The head of the 1 ← 0 band of ²⁶Mg²⁰⁹Bi

For the ⁴Σ⁻ state of ²⁶Mg²⁰⁹Bi, with electron spin ignored, let ρ = r/(2.981 Å) > 0 be the scaled bond length and z = 1 − 1/ρ. At rotational quantum number J, in cm⁻¹,

H_J = 0.08209(−d²/dρ² + J(J + 1)/ρ²) + V, V = 84800z² − 167000z³ − 163000z⁴ − 262000z⁵ + 4300000z⁶.

The constant B = 0.08209 belongs to the reduced mass 23.109 u. V was fitted to B3LYP/def2-TZVPP energies from 2.66 to 3.58 Å (rms error 1 cm⁻¹ about its unrounded minimum) and made to keep a single well outside that range; the rounded numbers define H_J.

Its eigenvalues are E(v, J), v = 0, 1, …. The R branch has lines R(J) = E(1, J + 1) − E(0, J). Find a J at which they stop rising and turn back, and prove it. All claims are about this model, not about experiment.

Bounds, including derived ones, are rounded outwards (lower ones down, upper ones up). Widths come from the rounded bounds, not all of which are printed.

An uncertified grid solution has rotational constants B₀ = 0.0817258 and B₁ = 0.0809823. With m = J + 1 the lines are then near 163.71 + 0.1627081m − 0.0007435m², highest at J ≈ 108.4. The centrifugal term −4Dm³, with D = 0.08209²/84800 = 7.95×10⁻⁸, moves this to 101.7, and the grid's own lines peak at J = 96. A proof needs opposite signs for

R(96) − R(95) = E(1, 97) − E(1, 96) − E(0, 96) + E(0, 95),
R(97) − R(96) = E(1, 98) − E(1, 97) − E(0, 97) + E(0, 96).

Upper bounds alone decide neither. Sharp lower bounds up to v = 1 need a rough one on v = 2. Sturm's theorem gives V ≥ 43700(z + 0.005)² − 3 on z < 1. This Kratzer potential has the exact levels 43700·1.005²·(1 − g/n²) − 3, with g = 43700/0.08209 = 532342.551 and n = v + ½ + √(g + (J + ½)²). Hence E(2, 95) ≥ 1033.8 (n = 738.341560), E(2, 96) ≥ 1049 (n = 738.472011), E(2, 97) ≥ 1064.4 (n = 738.603798) and E(2, 98) ≥ 1079.9 (n = 738.736919).

At J = 97, the 2 functions ρ^(974.3 + k) exp(−960ρ), k = 0, 1, have Ritz values θ = 852.58, 1009.16, rounded up. The residuals (H − θᵢ)φᵢ of the Ritz vectors have the Gram matrix

G ≈ [24.11, −10.16; −10.16, 91.76].

The distances to 1064.4 are d = 211.8, 55.24. Lehmann's lower bounds are the eigenvalues of the matrix form of Temple's formula,

θᵢδᵢⱼ − Gᵢⱼ/√(dᵢdⱼ) ≈ [852.46, 0.09; 0.09, 1007.50],

namely E(0, 97) ≥ 852.45 and E(1, 97) ≥ 1007.49.

The table's first two rows take their upper bounds from ρ^974.3 to ρ^975.3, times exp(−960ρ), and each later row adds one power at either end. Widths of enclosures are relative to 2B = 0.16418, the spacing of lines near the band's origin. Bounds that are not printed are kept to 7 decimals. Lehmann's times leave out optimizing the Kratzer potential and the exponents.

lower bounds | width of E(0, 97) | width of E(1, 97) | R(96) − R(95) | R(97) − R(96) | time
Kratzer | 13600% | 37500% | [−84, 84] | [−84, 84] | 200 ms
Lehmann, 2 functions | 79% | 1020% | [−1.8, 1.8] | [−1.9, 1.8] | 20 ms
Lehmann, 4 functions | 0.55% | 973% | [−1.6, 1.7] | [−1.6, 1.6] | 20 ms
Lehmann, 6 functions | 0.12% | 3.1% | [−0.004, 0.007] | [−0.006, 0.005] | 30 ms
Lehmann, 8 functions | 0.00030% | 0.23% | [0.00120, 0.00192] | [−0.00081, −0.00001] | 30 ms
Lehmann, 10 functions | 6.1×10⁻⁵% | 0.0089% | [0.001560, 0.001589] | [−0.000408, −0.000377] | 40 ms
Lehmann, 12 functions | 6.1×10⁻⁵% | 0.00018% | [0.0015743, 0.0015751] | [−0.0003927, −0.0003919] | 40 ms

Both signs are first decided with 8 functions. The last row gives

J | E(0, J) | E(1, J + 1) | R(J)
95 | [821.5611781, 821.5611782] | [993.5591254, 993.5591257] | [171.9979472, 171.9979476]
96 | [836.9635396, 836.9635397] | [1008.9630616, 1008.9630619] | [171.9995219, 171.9995223]
97 | [852.5201259, 852.5201260] | [1024.5192556, 1024.5192559] | [171.9991296, 171.9991300]

So the R branch of ²⁶Mg²⁰⁹Bi turns back at J = 96, about 8.29 cm⁻¹ above the band's origin. The rigid estimate 108.4 is 12 lines too late, and the corrected one, 101.7, is 6 lines too late.

Gaps and ratios use the printed bounds unless stated. Intermediate decimals and uncertified values are each rounded from full precision, but the formula for the lines and both estimates of J use the printed constants.